Is there a gap in a qutrit chain with the moves 02 ↔ 20 and 12 ↔ 21?

Each site of an infinite chain has the states |0⟩, |1⟩, |2⟩, and H = Σhᵢ, where hᵢ acts on 2 consecutive sites as 3P₁ + P₂ + P₃, with orthogonal projectors on
P₁: |02⟩ − 3|20⟩
P₂: 3|12⟩ − |21⟩
P₃: the span of |01⟩, |11⟩, |22⟩
Bound Δ, the infimum of the positive spectrum over all finite defects and domain walls between zero-energy states.

All bounds are rounded outwards (lower ones down, upper ones up). The percentage width comes from the printed bounds, as does the percentage after “at least”, which is rounded down.

The moves conserve the counts N(1) and N(2). Up to period 3, the repeating pattern on which no term acts is 0.

Upper bounds. H maps a finite defect in such patterns only to other shapes and positions of it, and any positive level among these is at least Δ (z is the Bloch phase per step, tried at ±1). A search of hundreds of defects for low levels gave these examples:
- …000 2 000… only hops, in steps of 1. On it 10H = 30 − 9z − 9z⁻¹. At z = 1 this is 6/5.
- …000 1 000… cannot move. On it H = 1.
- …000 12 000… reaches more than 1000 shapes. Keeping 3, 10, 40, 200, 1000 of them, always adding the narrowest neighbour (widths up to 3, 6, 21, 101, 501), and minimizing ⟨H²⟩/⟨H⟩, which ignores zero modes, gives Δ ≤ 2.51, 0.1551, 0.1551, 0.1551, 0.1551.

On 3 sites, h₁+h₂ splits the strings on which it acts into connected classes:
001 (and 3 more with this spectrum): 1
002 020 200: [[3,−9,0], [−9,30,−9], [0,−9,27]]/10, eigenvalues 0, 21/10, 39/10
011 (and 2 more with this spectrum): 2
012 021 201: [[19,−3,0], [−3,4,−9], [0,−9,37]]/10, characteristic polynomial 100x³ − 600x² + 837x − 94, eigenvalues 0.123, 1.94, 3.93
022 202 220: [[13,−9,0], [−9,30,−9], [0,−9,37]]/10, characteristic polynomial 100x³ − 800x² + 1819x − 1038, eigenvalues 0.863, 2.73, 4.41
102 120 210: [[3,−9,0], [−9,36,−3], [0,−3,1]]/10, characteristic polynomial x(100x² − 400x + 57), eigenvalues 0, (20 − 7√7)/10, (20 + 7√7)/10
112 121 211 (and 1 more with this spectrum): [[19,−3,0], [−3,10,−3], [0,−3,11]]/10, eigenvalues 7/10, 13/10, 2

Lower bounds. Let εₘ be the least nonzero level of m consecutive terms with open ends. Terms more than 1 apart commute, so their products are ≥ 0, and ‖h‖ ≤ 3. Squaring the block and adding its translates, as Knabe did, then gives Δ ≥ (mεₘ − 3)/(m − 1), which no length below makes positive. More flexibly, a semidefinite program makes Σᵢⱼhᵢhⱼ/(m − |i − j|) − γΣhᵢ/m + Y⊗1 − 1⊗Y ≥ 0 on the block, where Y acts on the excited states of m − 1 terms, within each class of strings that they connect. Over all translates Y cancels and only distant products are missing, so H² ≥ γH and Δ ≥ γ.
m | largest matrix | εₘ ≥ | in the class of | unknowns in Y | γ | seconds
2 | 3 | 0.1229 | 012 | 5 | fails (≈ −0.84) | 0.02
3 | 6 | 0.0803 | 1002 | 37 | fails (≈ −0.025) | 0.04
4 | 10 | 0.0730 | 10002 | 191 | 0.115 | 0.3
5 | 20 | 0.0721 | 100002 | 951 | 0.144 | 1
6 | 35 | 0.0720 | 1000002 | 4845 | 0.1525 | 22
7 | 70 | 0.0720 | 10000002 | – | not run | 0.7

What mattered at m = 5. Each version of that inequality is limited by a worst block state (uncertified), whose products at distance 0, 1, … add up to about the best γ, in units of its energy. With Y = 0 it has 65, 30, 4, 1, <1% of its energy on successive terms, whereas Y forces equal shares.
version | % of its energy in the leading parts of h | products by distance | γ
Y = 0 | P₂: 65, P₁: 35 | 1.700, −2.019, ≈0, ≈0, ≈0 | none
no products beyond distance 1 | P₂: 41, P₃: 34, P₁: 25 | 1.498, −1.816 | none
full | P₃: 44, P₂: 37, P₁: 19 | 1.387, −1.395, 0.145, 0.007, 0.0002 | 0.144

So 0.1525 ≤ Δ ≤ 0.1551, a width of 1.7% of the upper bound. The level ε₇ ≤ 0.0721, with 71, 25, 3, 1, ≈0, ≈0, ≈0% of its energy on successive terms, lies at least 52% below Δ: the ends put it inside the bulk gap.